The 4fφ level of NBe¹⁰⁺ at R = 5 bohr

An electron in ℝ³ has H = −½Δ − 7/r_A − 4/r_B in atomic units, with A and B fixed 5 apart. In ξ = (r_A+r_B)/5 and η = (r_B−r_A)/5, 4fφ has axial angular momentum m = 3, no node in ξ and no node in η. We enclose the 4fφ eigenvalue E.

Bounds are rounded outwards (lower ones down, upper ones up). Gaps and percentages come from the printed numbers, unless stated otherwise.

At R = 0 the level is the 4f state of charge 11, at −121/32. At large R, 4fφ becomes A's n = 4 parabolic state with n₁ = 0, n₂ = 0, at −49/32.

With E = −(2/25)p², 2r_Ar_B(H−E) splits into
X = −∂(ξ²−1)∂ + 9/(ξ²−1) + p²(ξ²−1) − 55ξ on ξ > 1 and Y = −∂(1−η²)∂ + 9/(1−η²) + p²(1−η²) − 15η on |η| < 1.
Let α be X's lowest eigenvalue, and β Y's lowest. Both grow with p, and they cancel at the p of 4fφ. So any p and λ with α ≥ λ ≥ −β prove E ≥ −(2/25)p², and the reverse inequalities prove the reverse.

For a lower bound take p = 5.38 and λ = −29.5, and put ν = 55/2p = 1375/269 and x = 10.76(ξ−1). Expand in Laguerre functions, f = x^(3/2) e^(−x/2) Σ cₖLₖ⁽³⁾(x), whose squared norms go as the binomials C(k+3,3). X is the diagonal 21.52(k+2) − ν(ν−1) − 55, plus D†D with D = x d/dx + x/2 − 1106/269, minus 48.42/(x+21.52). D†D is a sum of squares that link neighbouring k. The last term is −9/4 plus more squares, since f²x/(x+21.52) is the minimum of (f−d)² + xd²/21.52 over a second series d with coefficients dₖ. Dropping the squares that reach k ≥ 2 can only lower X + 29.5. It leaves a diagonal tail ≥ 37.3 and this form, exact in the proof and rounded here:
−5.726c₀² + 63.18c₁² + (2.612c₀ + 4c₁)² + 2.25(c₀ − d₀)² + 9(c₁ − d₁)² + 0.4182(d₀ − d₁)².
Gaussian elimination, here and below on the exact form, gives the pivots 2.67 (d₀), 1.45 (c₀), 9.27 (d₁), 8.25 (c₁). Each negative one counts an eigenvalue under λ, and with no negative pivot, α ≥ −29.5.

On series Σ (2l+1)uₗPₗ⁽³⁾(η) of associated Legendre functions, Y − 29.5 has the form Σ C(l+3,6)[(2l+1)(l²+l−44.5)uₗ² + 15(l+4)(uₗ−uₗ₊₁)² + 28.9444(l+4)(l+5)(uₗ−uₗ₊₂)²/(2l+3)]. Dropping the squares that reach l ≥ 9 leaves a tail ≥ 45.5 and this symmetric 6×6 band matrix:
l | diagonal | to l+1 | to l+2 | pivot
3 | 57.60 | −105 | −180.1 | 57.6
4 | 727.7 | −840 | −1326 | 536
5 | 5945 | −3780 | −5611 | 2836
6 | 32806 | −12600 | −17830 | 13845
7 | 89086 | −34650 | – | 29939
8 | 268465 | – | – | 91667
With no negative pivot, β ≥ 29.5 and E ≥ −(2/25)(5.38)² ≥ −2.316.

For an upper bound keep every square, but set the coefficients with k ≥ 2 or l ≥ 9 to zero, which can only raise α and β. At p = 5.33, λ = −29.7 and ν = 2750/533, X + 29.7 gives
−6.371c₀² + 59.80c₁² + (2.659c₀ + 4c₁)² + 4(1.659c₁)² + 2.25(c₀ − d₀)² + 9(c₁ − d₁)² + 0.4221(d₀ − d₁)² + 2.111d₁²,
which is about −1.4 at (d₀, c₀, d₁, c₁) = (6, 7, 0, −1), so α < −29.7. Y − 29.7 gives Σ C(l+3,6)[(2l+1)(l²+l−44.7)uₗ² + 15(l+4)(uₗ−uₗ₊₁)² + 28.4089(l+4)(l+5)(uₗ−uₗ₊₂)²/(2l+3)], which is about −390941 at (u₃, u₄, u₅, u₆, u₇, u₈) = (500, 169, 53, 15, 4, 1). So β < 29.7 and E < −2.272.

Keeping N Laguerre and L Legendre terms, and tuning p, gives these bounds on E. The spreads are the distances between the two bounds on α, and on β, at the true p.
N | L | α spread | β spread | lower | upper | gap/(−E) | time
0 | 0 | – | – | −5.72 | none | – | 5 ms
2 | 2 | 0.2 | 30 | −4.73 | −2.12 | 114% | 8 ms
2 | 4 | 0.2 | 10 | −2.97 | −2.26 | 31% | 8 ms
2 | 6 | 0.2 | 0.3 | −2.305 | −2.283 | 0.96% | 9 ms
3 | 8 | 0.0003 | 0.003 | −2.28502 | −2.28488 | 0.0061% | 8 ms
3 | 10 | 0.0003 | 1×10⁻⁵ | −2.284906 | −2.284893 | 0.00057% | 9 ms
4 | 10 | 1×10⁻⁷ | 1×10⁻⁵ | −2.28489624 | −2.28489570 | 2.4×10⁻⁵% | 10 ms
4 | 12 | 1×10⁻⁷ | 3×10⁻⁸ | −2.2848957219 | −2.2848957162 | 2.5×10⁻⁷% | 7 ms
The first row, with no squares, solves 8p + 27.5/p − 756.25/p² = 60.25. With long cuts but one whole group of squares omitted, the bound is −4.09 without p²(1−η²) (79% too low), −2.65 without 15(1−η) (16% too low), −2.51 without D†D (9.9% too low) and −2.303 without the differences of the dₖ (0.79% too low).

Uncertified, the eigenfunctions of X and Y for 4fφ have ⟨ξ⟩ = 1.471, ⟨ξ²⟩ = 2.216, ⟨η⟩ = 0.572 and ⟨η²⟩ = 0.375. So ⟨1/r_A⟩ = (2/5)(1.471 + 0.572)/(2.216 − 0.375) = 0.444, ⟨1/r_B⟩ = (2/5)(1.471 − 0.572)/(2.216 − 0.375) = 0.195. Their unrounded values give ⟨−½Δ⟩ = 1.60 and, by the virial theorem, dE/dR = 0.14.

Changing B's charge at R = 5, cuts that reach a gap of 0.01% before rounding give:
Z_B | p | N | L | E
0 | 4.4 | 3 | 9 | [−1.5313, −1.5312]
1 | 4.6 | 3 | 8 | [−1.7153, −1.7151]
2 | 4.9 | 3 | 8 | [−1.9021, −1.9018]
3 | 5.1 | 3 | 8 | [−2.0918, −2.0916]
4 | 5.3 | 3 | 8 | [−2.2851, −2.2848]
5 | 5.6 | 3 | 8 | [−2.4827, −2.4825]
6 | 5.8 | 3 | 8 | [−2.6879, −2.6877]
The lowest m = 3 level is concave in Z_B, with slope −⟨1/r_B⟩, so the chords beside 4 prove 0.193 ≤ ⟨1/r_B⟩ ≤ 0.198.